Certifying the spin gap of an acyclic C₉H₁₁ radical in the Pariser–Parr–Pople model

The molecule is C₉H₁₁, with the SMILES [CH2]C(C=C)=CC(=C)C=C. Its nine carbons, numbered in that order, have one π orbital each, and the eight bonds are 1–2–3–4, 5–6–7, 8–9, 2–5 and 6–8. The Hamiltonian is H = −t Σ hᵢⱼ + U Σ nᵢ↑nᵢ↓ + Σ Vᵢⱼ(nᵢ − 1)(nⱼ − 1), where hᵢⱼ = Σσ (c†ᵢσ cⱼσ + h.c.) hops along a bond. Here t = 2.4 eV and U = 11.26 eV. The geometry is idealized as flat, with bonds of 1.4 Å and 120° angles; 5–2–3–4, 3–2–5–6, 2–5–6–8 and 5–6–8–9 are trans. The last sum has each pair of atoms once. At r Å apart, Vᵢⱼ is Ohno's form U/√(1 + (Ur/14.4)²) rounded to 0.01 eV, which at the shortest distances gives 7.59 eV at 1.40 Å, 5.25 eV at 2.425 Å and 4.68 eV at 2.80 Å.

For nine π electrons in this finite lattice model, E(S) is the lowest energy with total spin S. Which spin lies lowest, and by how much?

Bounds are rounded outwards (lower ones down, upper ones up). Gaps and percentages come from the rounded numbers.

The Hückel levels are ±4.978, ±3.883, ±2.004, ±1.483 and 0 eV, so nine free electrons leave an open shell, with one in the orbital at 0 eV. That level is spanned by |1⟩ − |5⟩ + |7⟩. Atoms 1, 3, 5, 7 and 8 form one sublattice, against four in the other, so Ovchinnikov's rule suggests S = 1/2. The table has the first four of the five possible spins.

S | multiplets | free electrons | E(S) ≤ (numerical eigenvector)
1/2 | 8,820 | −24.70 | −17.435
3/2 | 5,760 | −21.73 | −15.135
5/2 | 1,215 | −17.72 | −12.488
7/2 | 80 | −9.96 | −6.775

The trial states suggest Δ = E(3/2) − E(1/2) ≈ 2.300 eV, but a positive lower bound on Δ needs a lower bound on E(3/2) above −17.435 eV. We minimize ⟨H⟩ over moments for which ⟨A†B⟩ is a positive semidefinite matrix, and verify the dual solution in interval arithmetic. The sector enters as ⟨A†Z⟩ = 0 for Z = Σnᵢ − 9 and the total Sᶻ − S and S⁺, which annihilate a multiplet's top state. Moments are averaged over particle–hole conjugation and the symmetry (1↔7, 2↔6, 3↔8, 4↔9). Rung 0 draws A and B from 1, cᵢσ, nᵢ, nᵢ↑nᵢ↓, cᵢ↑cᵢ↓ and the spins Sᵢ, and each later rung adds a family, all together with adjoints, spin-rotated images and i ↔ j.

rung | added | moments | seconds | E(1/2) ≥ | E(3/2) ≥ | Δ ≥ | Δ ≤
0 | – | 166 and 166 | 0.3 | −24.698 | −21.732 | −4.297 | 9.563
1 | nᵢ↓cᵢ↑ on the 9 atoms | 222 and 222 | 0.3 | −20.211 | −18.206 | −0.771 | 5.076
2 | c†c and cc on all 36 pairs (the D, Q and G conditions) | 1456 and 1456 | 19 | −17.568 | −15.320 | 2.115 | 2.433
3 | Sᶻᵢcⱼ↑ + S⁻ᵢcⱼ↓ on the 8 bonds | 1567 and 1567 | 21 | −17.563 | −15.318 | 2.117 | 2.428
4 | nᵢcⱼ↑ on the 8 bonds | 1763 and 1763 | 27 | −17.551 | −15.302 | 2.133 | 2.416
5 | c†ⱼ↓cᵢ↑cᵢ↓ on the 8 bonds | 2035 and 2035 | 32 | −17.543 | −15.285 | 2.150 | 2.408
6 | Sᶻᵢcₖ↑ + S⁻ᵢcₖ↓ on the 9 pairs i, k two bonds apart | 2460 and 2460 | 45 | −17.527 | −15.273 | 2.162 | 2.392

Rung 2 is the first to prove Δ > 0, and the last bracket is 10% as wide as the expected gap. For the other spins, rung 1 without the condition on S⁺ gives E(S) ≥ −14.892 eV for all S ≥ 5/2. So the ground state is a doublet, as the sublattice count suggested, and these bounds put every other spin at least 2.162 eV higher. The differences of each rung's two lower bounds, 2.005, 2.248, 2.245, 2.249, 2.258 and 2.254 eV from rung 1 on, are only estimates. At rung 5, a rotation-invariant mixture with only ⟨S²⟩ ≥ 15/4 has 863 moments and gives E(3/2) ≥ −16.180 eV, a loss of 0.895 eV. Keeping Sᶻ = 3/2 but dropping the condition on S⁺ gives −15.288 eV, a loss of 0.003 eV.

Some uncertified moments at rung 6, beside the symmetry-averaged trial states', are:

moment | S = 1/2, optimum | S = 1/2, trial | S = 3/2, optimum | S = 3/2, trial
⟨Sᶻ₁⟩ | 0.209 | 0.206 | 0.352 | 0.355
⟨Sᶻ₂⟩ | −0.056 | −0.057 | 0.013 | 0.009
⟨Sᶻ₃⟩ | 0.019 | 0.019 | 0.084 | 0.081
⟨Sᶻ₄⟩ | −0.029 | −0.030 | 0.201 | 0.203
⟨Sᶻ₅⟩ | 0.214 | 0.225 | 0.199 | 0.204
⟨h₁₂⟩ | 1.381 | 1.403 | 0.959 | 0.963
⟨h₂₃⟩ | 0.693 | 0.677 | 1.015 | 1.022
⟨h₂₅⟩ | 1.017 | 1.007 | 1.008 | 1.005
⟨h₃₄⟩ | 1.735 | 1.748 | 1.200 | 1.204
electrons per orbital at −2.004 | 1.908 | 1.910 | 1.654 | 1.646
electrons per orbital at −1.483 | 1.864 | 1.871 | 1.267 | 1.276
electrons per orbital at 0.000 | 1.000 | 1.000 | 1.000 | 1.000
electrons per orbital at 1.483 | 0.136 | 0.129 | 0.733 | 0.724
electrons per orbital at 2.004 | 0.092 | 0.090 | 0.346 | 0.354

For the plain Hubbard model on the same graph, in units of t, the first rungs give these lower bounds on Δ.

model | E(1/2) ≤ | E(3/2) ≤ | difference | rung 1 | rung 2 | rung 3 | rung 4 | rung 5 | rung 6
Hubbard, U = 1t | −8.330 | −7.331 | 0.999 | 0.796 | 0.977 | 0.980 | 0.982 | 0.986 | 0.989
Hubbard, U = 2t | −6.769 | −5.956 | 0.813 | 0.392 | 0.727 | 0.740 | 0.750 | 0.760 | 0.770
Hubbard, U = 4t | −4.645 | −4.087 | 0.558 | −0.071 | 0.340 | 0.395 | 0.414 | 0.431 | 0.448